The terms of spin 1 of f¹⁰ with contact repulsion: a test of Hund's first rule by pair counting

Ten spin-½ fermions occupy the 14 states of one l = 3 shell, without spin–orbit coupling. With n_λ the number of pairs of orbital angular momentum λ,
H = 100 n₀ + 27 n₂ + 18 n₄ + 23 n₆,
scaled and rounded from a contact repulsion. Bound E, the lowest of the 22 terms of spin 1, and compare it with the term that Hund's rules pick.

Bounds are rounded outwards (lower ones down, upper ones up), and the distance to Hund's term up. Gaps and percentages come from the printed numbers.

Hund's term ⁵I occurs once and contains the determinant with m = 3, …, −3 up and m = 3, 2, 1 down. That has n₀ = 3/7, n₁ = 30/7, n₂ = 15/7, n₃ = 32/3, n₄ = 27/7, n₅ = 379/21 and n₆ = 39/7, so E(⁵I) ≈ 298.286. Likewise m = 3, 2, 1, 0, −1, −2 up and m = 3, 2, 1, 0 down is a ³M state with n₀ = 3/7, n₁ = 27/7, n₂ = 15/7, n₃ = 29/3, n₄ = 318/77, n₅ = 367/21 and n₆ = 562/77, so E ≤ 342.93.

Minimizing ⟨H⟩ over mean n_λ ≥ 0, under conditions that every state obeys, bounds E from below. Of the 45 pairs, spin 1 makes Y = n₁ + n₃ + n₅ = S(S + 1)/2 + 3·10·8/8 = 31 triplets. So E ≥ 252.00, at n₁ = 31 and n₄ = 14. The squares of the charge and spin multipoles of rank k ≤ 6 can't be negative: G_k = 10 + 2 Σ R_k n_λ ≥ 0 and G′_k = 30 + 2 (Σ_(λ odd) − 3 Σ_(λ even)) R_k n_λ ≥ 0, with the 6j symbol R_k = 7(−1)^λ{3 3 λ; 3 3 k}. The four holes form pairs too. In a channel of w = 2λ + 1 (singlet) or 3(2λ + 1) (triplet) states, reordering the operators counts h_λ = n_λ + w(1 − 2·10/14) ≥ 0 of them, so n₀ ≥ 3/7, n₁ ≥ 27/7, n₂ ≥ 15/7, n₃ ≥ 9, n₄ ≥ 27/7, n₅ ≥ 99/7 and n₆ ≥ 39/7. With v particles unpaired (the seniority), the quasi-spin Casimir gives n₀ = (10 − v)(6 − v)/28. The levels divide into 3 with v = 2 and 19 with v = 4, so n₀ ≤ 8/7.

Each step imposes the violated condition that raises the bound most. Only the closest runners-up are named.
1. Imposing n₀ ≥ 3/7 gives E ≥ 287.14, at n₀ = 3/7, n₁ = 31 and n₄ = 95/7. In its place, n₆ ≥ 39/7 would give 279.85, n₂ ≥ 15/7 would give 271.28 and G′₄ (which was −0.82) would give 253.23.
2. Imposing n₆ ≥ 39/7 gives E ≥ 315.00, at n₀ = 3/7, n₁ = 31, n₄ = 8 and n₆ = 39/7. In its place, n₂ ≥ 15/7 would give 306.42, G′₄ (which was −2.1) would give 290.37 and n₃ ≥ 9 would give no gain.
3. Imposing n₂ ≥ 15/7 gives E ≥ 334.28, at n₀ = 3/7, n₁ = 31, n₂ = 15/7, n₄ = 41/7 and n₆ = 39/7. In its place, n₃ ≥ 9 would give no gain.
4. Imposing n₃ ≥ 9 gains nothing, but moves the minimum to n₀ = 3/7, n₁ = 22, n₂ = 15/7, n₃ = 9, n₄ = 41/7 and n₆ = 39/7.
5. Imposing n₅ ≥ 99/7 gains nothing, but moves the minimum to n₀ = 3/7, n₁ = 55/7, n₂ = 15/7, n₃ = 9, n₄ = 41/7, n₅ = 99/7 and n₆ = 39/7.
6. G₁ = 10 − (12 n₀ + 11 n₁ + 9 n₂ + 6 n₃ + 2 n₄ − 3 n₅ − 9 n₆)/6 is −4 there. Imposing G₁ ≥ 0 gains nothing, but moves the minimum to n₀ = 3/7, n₁ = 107/35, n₂ = 15/7, n₃ = 69/5, n₄ = 41/7, n₅ = 99/7 and n₆ = 39/7.
7. Imposing n₁ ≥ 27/7 gains nothing, but moves the minimum to n₀ = 3/7, n₁ = 27/7, n₂ = 15/7, n₃ = 113/9, n₄ = 41/7, n₅ = 919/63 and n₆ = 39/7.
Now all 20 hold. The linear program's multipliers give a certificate, in which no term after the first is negative in this sector. Using Σ n_λ = 45,
H = 2340/7 + 82 h₀ + 5 h₆ + 9 h₂ − 18 (Y − 31) ≥ 2340/7.

The best S = 1 vector in 27 determinants, with n_λ ≈ 0.43, 5.12, 2.17, 10.53, 5.77, 15.35, 5.63, gives E ≤ 334.82. Its excess of 0.54 over 334.28 comes from the certificate's terms (multiplier times value in the unrounded state), led by 5·0.0574 for h₆ (53%) and 9·0.0271 for h₂ (45%). The other 2% is rounding. The linear program (2 ms) leaves a gap of 1.5% of 36.54, that vector's distance to ⁵I. For O cubic in the fermion operators, O†O + OO† ≥ 0 has no three-body part. These T1 and T2 conditions (80 ms) don't change the figure.
So 35.99 ≤ E − E(⁵I) ≤ 36.54. The terms of spin 1 obey Hund's first rule, as is proved from step 2 on.

Lower and upper bounds on the lowest term of each spin, measured from ⁵I:
S | how many | linear program | + T1, T2 | at most
2 | 5 | 0.00 | 0.00 | 0.00
1 | 22 | 35.99 | 35.99 | 36.54
0 | 20 | 53.99 | 53.99 | 55.37
The ground state has S = 2, and a change of spin costs at least 35.99.